First hole band in a continuum model of alternately twisted trilayer WSe₂ at 3.7°, with a 5 meV bias

Take a moiré period of 5.1 nm and a mass of 0.43 mₑ, rounded so that a wave p = (h, j), in reciprocal vectors 60° apart, costs 179|p|² = 179(h² + hj + j²) meV. Summing over g = (1, 0), (−1, 1), (0, −1), and with illustrative couplings, one valley's holes see −10 Σ cos(g·r + 90°) + 2.5 in layer 1, −20 Σ cos(g·r − 90°) in layer 2 and −10 Σ cos(g·r + 90°) − 2.5 in layer 3. Tunnelling out of layer 2 multiplies by −9 Σ exp(iq·r), over q = (−1/3, −1/3), (2/3, −1/3), (−1/3, 2/3). Bloch vector k has p = k + G + K in layers 1 and 3 and k + G − K in layer 2, with K = (1/3, 1/3). G is any reciprocal vector. With bands E₁(k) ≤ E₂(k) ≤ …, bound the first one's width W and the gap Δ = min E₂ − max E₁, and test whether the band is topological.

Bounds not marked as approximate are rounded outwards (lower ones down, upper ones up), scaled squared distances up and margins down. Percentages and bounds on W and Δ come from the printed numbers.

The potential is at least −52 and the tunnelling at most 38.2 in norm, so H ≥ 179|p|² − 90.2. Using that on the waves beyond a cutoff, in the Schur complement, gives a lower matrix to set against Ritz's. At Γ and ±K, combine each wave with its turns by 120°, which takes (1, 0) to (−1, 1), and by 240°, weighted by 1, ωᵐ and ω²ᵐ, with ω = exp(2πi/3). H conserves this rotation index m, and the waves with |p|² ≤ 1/3 give these small matrices:

k | m | layer: diagonal entry | size of coupling | lowest level ≤ | with more waves
Γ | 0 | 1: 179/3 + 2.5 − 10 cos 90° = 373/6; 2: 179/3 − 20 cos 90° = 179/3; 3: 179/3 − 2.5 − 10 cos 90° = 343/6 | 18, 18 | 34.1 | [33.0, 33.1]
Γ | 1 | 1: 179/3 + 2.5 − 10 cos 210° ≈ 70.83; 2: 179/3 − 20 cos 210° ≈ 76.99; 3: 179/3 − 2.5 − 10 cos 210° ≈ 65.83 | 9, 9 | 58.8 | [55.1, 55.2]
Γ | 2 | 1: 179/3 + 2.5 − 10 cos 330° ≈ 53.51; 2: 179/3 − 20 cos 330° ≈ 42.35; 3: 179/3 − 2.5 − 10 cos 330° ≈ 48.51 | 9, 9 | 33.2 | [32.3, 32.4]
K | 0 | 1: 179/3 + 2.5 − 10 cos 90° = 373/6; 2: 0; 3: 179/3 − 2.5 − 10 cos 90° = 343/6 | 9√3, 9√3 | −7.2 | [−10.3, −10.2]
K | 1 | 1: 179/3 + 2.5 − 10 cos 330° ≈ 53.51; 3: 179/3 − 2.5 − 10 cos 330° ≈ 48.51 | 0 | 48.6 | [46.6, 46.7]
K | 2 | 1: 179/3 + 2.5 − 10 cos 210° ≈ 70.83; 3: 179/3 − 2.5 − 10 cos 210° ≈ 65.83 | 0 | 65.9 | [63.1, 63.2]
−K | 0 | 1: 2.5; 2: 179/3 − 20 cos 90° = 179/3; 3: −2.5 | 9√3, 9√3 | −7.9 | [−8.9, −8.8]
−K | 1 | 2: 179/3 − 20 cos 330° ≈ 42.35 | – | 42.4 | [38.2, 38.3]
−K | 2 | 2: 179/3 − 20 cos 210° ≈ 76.99 | – | 77.0 | [71.1, 71.2]

In the whole zone |k| ≤ 1/√3, and one lower matrix serves for all levels below 48 if the omitted waves lie higher:

waves | omitted waves at least | upper − lower for E₁ and E₂ at the corners
36 | 179(√(13/3) − 1/√3)² − 90.2 ≈ 315 | up to about 0.069
63 | 179(√(19/3) − 1/√3)² − 90.2 ≈ 583 | up to about 0.00091

The rotations and a mirror with complex conjugation leave 1/6 of the zone, a triangle with corners Γ = (0, 0), K′ = (2/3, −1/3) and K = (1/3, 1/3) (K′ is equivalent to −K). Cut it into cells, and let μ ≤ E₁ be the lower matrix's least eigenvalue. For any point c, μ − 179|k − c|² is concave in k, so its least value at the corners bounds the whole cell. With rounded entries, four triangles give E₁ ≥ −15.8:

corners | μ there | c | 179 × squared distance to c | least difference
Γ, (1/3, −1/6), (1/6, 1/6) | 32.3, 3.3, 2.0 | (0.24, 0.01) | 10.8, 4.2, 3.3 | −1.3
(1/6, 1/6), (1/3, −1/6), K | 2.0, 3.3, −10.3 | (0.33, 0.16) | 4.6, 19.0, 5.5 | −15.8
(1/3, −1/6), (1/2, 0), K | 3.3, −3.0, −10.3 | (0.33, 0.16) | 19.0, 4.9, 5.5 | −15.8
(1/3, −1/6), K′, (1/2, 0) | 3.3, −8.9, −3.0 | (0.62, −0.23) | 12.2, 1.5, 7.2 | −10.4

From above, freeze each cell's lowest state at its centre. Its energy is convex in k, so the corners prove E₁ ≤ 35.5:

corners | frozen state's energy there
Γ, (1/6, −1/12), (1/6, 1/6) | 35.5, 23.2, 6.9
(1/6, −1/12), (1/3, −1/6), (1/6, 1/6) | 19.6, 9.0, 13.7
(1/6, 1/6), (1/3, −1/6), K | 2.9, 24.4, −6.1
(1/3, −1/6), K′, K | 7.3, 2.7, 23.7

E₂ is bounded from below like E₁, after adding to the lower matrix a large multiple of the projector on the centre's lowest state, which has rank one. Conversely, E₁ ≤ −10.204 at K, E₁ ≥ 32.318 at Γ and E₂ ≤ −0.146 at K′, so Δ ≤ −32.464 and W ≥ 42.522. The slack is the distance to that, as a share of it. Now bisect the worst cell repeatedly, each half keeping its parent's bound if that is better. Here the corner values and distances aren't rounded.

triangles, at most | min E₁ ≥ | max E₁ ≤ | min E₂ ≥ | W ≤ | slack | time
4 | −15.7 | 35.5 | −0.4 | 51.2 | 20% | 0.1 s
16 | −10.216 | 32.366 | −0.147 | 42.582 | 0.14% | 0.7 s

So 42.522 ≤ W ≤ 42.582 and −32.513 ≤ Δ ≤ −32.464 meV. The bands overlap in energy, so these bounds don't show that band 1 is separate, or decide its Chern number.

As the bias (half of which is added to layer 1, and half taken from the last layer) varies from its 5 meV, these are the lowest state's m and the least margin by which it lies below the next:

bias | Γ | K | −K
0 | 2, by 0.72 | 0, by 58 | 0, by 7.3
5 | 2, by 0.60 | 0, by 56 | 0, by 8.7
15 | 2, by 0.62 | 0, by 52 | 0, by 15
40 | 2, by 1.1 | 0, by 40 | 0, by 38
80 | 2, by 3.5 | 0, by 22 | 0, by 74